Partition function of an Ising ferromagnet on an antiprism over an 8-gon

Spins σ = ±1 on sites a to p have H = −ΣJσσ′ over 32 bonds.
J = 1: ab, ac, ao, ap, bc, bd, bp, cd, ce, de, df, ef, eg, fg, fh, gh, gi, hi, hj, ij, ik, jk, jl, kl, km, lm, ln, mn, mo, no, np, op
Bound ln Z at kT = 2.

Bounds are rounded outwards (lower ones down, upper ones up), and the gaps between them come from the printed numbers.

As a trial state, keep only the tree ab, ap, bc, cd, de, ef, fg, gh, hi, ij, ik, ln, mn, no, op. Correlations multiply along it, with t = tanh(1/2) = 0.46212, so the other bonds' J⟨σσ⟩ are: ac via b, t²; ao via p, t²; bd via c, t²; bp via a, t²; ce via d, t²; df via e, t²; eg via f, t²; fh via g, t²; gi via h, t²; hj via i, t²; jk via i, t²; jl via ihgfedcbapon, t¹³; kl via ihgfedcbapon, t¹³; km via ihgfedcbapon, t¹³; lm via n, t²; mo via n, t²; np via o, t². Gibbs–Bogoliubov adds (14t² + 3t¹³)/T to 16 ln 2 + 15 ln cosh(1/2), so ln Z ≥ 14.387. Retuning the tree's correlations gives 16.808, with ef moving most, to 0.99.

If a random tree contains each bond with probability ρ, then H is the mean of tree models with couplings J/ρ, and convexity bounds ln Z from above. With the three trees
ac, ao, bp, cd, df, ef, fg, fh, hj, ij, jk, jl, km, no, op
ap, bc, bp, cd, ce, ef, eg, gh, gi, jl, kl, lm, ln, no, np
ab, ac, ao, ap, bd, de, df, fg, gi, hi, ij, ik, ln, mn, mo
equally likely, ln Z ≤ 16 ln 2 + (19/3) ln cosh(3/2) + (26/3) ln cosh(3/4) ≤ 18.747. Over all 15,586,704 spanning trees, ρ is the effective resistance: about 0.43 on ab, ap, bc, cd, de, ef, fg, gh, hi, ij, jk, kl, lm, mn, no, op; about 0.50 on ac, ao, bd, bp, ce, df, eg, fh, gi, hj, ik, jl, km, ln, mo, np. The unrounded values give 18.390.

Any n sites can hold Σρ ≤ n − 1, and within that limit the best ρ evens out |J|/ρ. The densest part is the whole graph, with Σ|J| = 32 for 15 tree bonds. So ln Z ≤ 16 ln 2 + 15 ln cosh(16/15) ≤ 18.373, whatever the signs.

Splitting Z by the relative signs of some spins merges them into one, which feels the sum of their fields. Each line bounds one branch's ln Z with its own best ρ, after any constant ΣJσσ′/T among the merged spins.
a = b: field 2c + d + o + 2p; 1/2 + 15 ln 2 + 14 ln cosh(31/28) ≤ 18.1445
a = −b: field −d + o; −1/2 + 15 ln 2 + 14 ln cosh(27/28) ≤ 15.5932
a = b = e: field 3c + 2d + f + g + o + 2p; 1/2 + 14 ln 2 + 2 ln cosh(3/2) + 11 ln cosh(25/22) ≤ 17.8691
a = b = −e: field c − f − g + o + 2p; 1/2 + 14 ln 2 + 11 ln cosh(12/11) + 2 ln cosh(3/4) ≤ 16.2721
a = −b = e: field c + f + g + o; −1/2 + 14 ln 2 + 11 ln cosh(1) + 2 ln cosh(3/4) ≤ 14.4922
a = −b = −e: field −c − 2d − f − g + o; −1/2 + 14 ln 2 + 11 ln cosh(23/22) + 2 ln cosh(1) ≤ 15.2287
a = b = e = f: field 3c + 3d + 2g + h + o + 2p; 1 + 13 ln 2 + 2 ln cosh(7/4) + 10 ln cosh(23/20) ≤ 17.7082
a = b = e = −f: field 3c + d − h + o + 2p; 13 ln 2 + ln cosh(3/2) + 9 ln cosh(19/18) + 2 ln cosh(1) ≤ 15.0245
a = b = −e = f: field c + d + h + o + 2p; 13 ln 2 + 9 ln cosh(19/18) + ln cosh(1) + 2 ln cosh(3/4) ≤ 14.2518
a = b = −e = −f: field c − d − 2g − h + o + 2p; 1 + 13 ln 2 + 10 ln cosh(23/20) + 2 ln cosh(3/4) ≤ 16.0515
a = −b = e = f: field c + d + 2g + h + o; 13 ln 2 + 9 ln cosh(19/18) + ln cosh(1) + 2 ln cosh(3/4) ≤ 14.2518
a = −b = e = −f: field c − d − h + o; −1 + 13 ln 2 + 10 ln cosh(19/20) + 2 ln cosh(3/4) ≤ 12.4899
a = −b = −e = f: field −c − d + h + o; −1 + 13 ln 2 + 10 ln cosh(19/20) + 2 ln cosh(3/4) ≤ 12.4899
a = −b = −e = −f: field −c − 3d − 2g − h + o; 13 ln 2 + ln cosh(3/2) + 9 ln cosh(19/18) + 2 ln cosh(1) ≤ 15.0245
The table sums Z over these branches and those of further splits, giving each its own retuned tree for the lower bound. The spins are picked greedily for the upper bound, in an untimed search. Gaps are relative to ln Z − 16 ln 2, which by enumeration is 6.172.
spins merged | ln Z ≥ | ln Z ≤ | gap | time
ab | 17.035 | 18.220 | 19% | 0.2 s
abe | 17.068 | 18.138 | 17% | 0.3 s
abef | 17.097 | 18.046 | 15% | 0.6 s
abefi | 17.140 | 17.974 | 14% | 1 s
abefim | 17.188 | 17.797 | 9.9% | 2 s
abefiml | 17.206 | 17.577 | 6.0% | 3 s
abefimln | 17.219 | 17.447 | 3.7% | 5 s

Of 16 rings of 3 bonds, none is frustrated; of 16 rings of 4 bonds, none is frustrated. Enumeration gives the levels −32 (×2), −24 (×32), −20 (×240), −16 (×560), … and ln Z = 17.262. Bethe's choice ρ = 1 gives 14.934, which the bounds already show to be too low. At other temperatures, without branching, ln Z is bounded as follows.
T | tree ≥ | exact | reweighted ≤
8 | 11.24 | 11.37 | 11.62
4 | 11.92 | 12.38 | 13.13
1 | 32.69 | 32.70 | 32.91
1/2 | 64.69 | 64.69 | 64.70